A stack of three layers of electrons and holes

Fermions with the Coulomb interaction fill parallel planes, each with density 1/(πr_s²) and a neutralizing background in that plane, with no tunnelling. In Hartree units, we bound the ground-state energy per particle, ε, for d = 0.4, 1.5 and 2.

Layer | Height z | Charge | r_s | Flavours | Principal masses
1 | 0 | −1 | 0.8 | 2 | 1
2 | d | 1 | 1 | 2 | 1
3 | 3d | −1 | 1.5 | 6 | 1, 9

Bounds on ε are rounded outwards (lower ones down, upper ones up). Gaps and the trial's gain come from the printed numbers.

A layer with ν flavours has kinetic energy at least t = 1/(ν m r_s²), and its Fermi sea has the exchange energy −8/(3π√ν r_s), with m the masses' geometric mean and exchange reduced by the ellipse. From above, each layer is independently a sea, a polarized sea or a crystal (a polarized determinant of Gaussians on a triangular lattice). Let x be its share of the particles.

Layer | Share x | t | Exchange | Best state | Kinetic | Potential
1 | 225/433 | 0.7812 | −0.750 | sea | 0.7813 | −0.7503
2 | 144/433 | 0.5000 | −0.600 | sea | 0.5000 | −0.6002
3 | 64/433 | 0.0247 | −0.215 | polarized | 0.1481 | −0.5259
So Σxt = 0.5759 and ε ≤ −0.073.

From below (Onsager, Lieb–Narnhofer), smear each charge of layer i, and its background, over a ball of radius Rᵢ, and let zᵢⱼ be the layers' distances. By Newton's theorem that can only lower repulsion, and leaves attraction alone if Rᵢ + Rⱼ ≤ zᵢⱼ. The smeared energy is positive, once the self-energies 3x/(5R) are added. A sheet's potential is −2πn|z|, so unsmearing the backgrounds costs xᵢ⟨|zᵢⱼ + h − h′| − zᵢⱼ⟩/r_s,j² for each ordered pair of layers, h and h′ being heights in their balls. Within a layer that's 18xR/(35r_s²). For hollow shells 3/5 and 18/35 become 1/2 and 2/3.

d = 0.4 | 1 | 2 | 3
R | 0.222 | 0.178 | 0.622
R/r_s | 0.28 | 0.18 | 0.41
self-energy | 1.4044 | 1.1210 | 0.1426
own background | 0.0927 | 0.0304 | 0.0210
Opposite charges about touch for 1–2 (0.222 + 0.178 ≤ 0.4) and 2–3 (0.178 + 0.622 ≤ 0.8). No two layers' balls overlap. So ε ≥ 0.5759 − 2.6680 − 0.1441, which certifies −2.237.

d = 1.5 | 1 | 2 | 3
R | 0.73 | 0.77 | 1.62
R/r_s | 0.91 | 0.77 | 1.1
self-energy | 0.4271 | 0.2591 | 0.0547
own background | 0.3048 | 0.1317 | 0.0547
Opposite charges about touch for 1–2 (0.73 + 0.77 ≤ 1.5). No two layers' balls overlap. So ε ≥ 0.5759 − 0.7409 − 0.4912, which certifies −0.657.

d = 2 | 1 | 2 | 3
R | 0.86 | 1.08 | 1.62
R/r_s | 1.1 | 1.1 | 1.1
self-energy | 0.3625 | 0.1848 | 0.0547
own background | 0.3591 | 0.1847 | 0.0547
Opposite charges about touch for 1–2 (0.86 + 1.08 ≤ 2). No two layers' balls overlap. So ε ≥ 0.5759 − 0.6020 − 0.5985, which certifies −0.625.

ε ≥ | d = 0.4 | d = 1.5 | d = 2
equal shells | −2.086 (R = 0.2) | −0.696 (R = 0.75) | −0.695 (R = 0.79)
unequal shells | −1.835 | −0.673 | −0.672
unequal balls | −2.237 | −0.657 | −0.625
best gap/0.649, the trial's gain over Σxt | 271% | 90% | 85%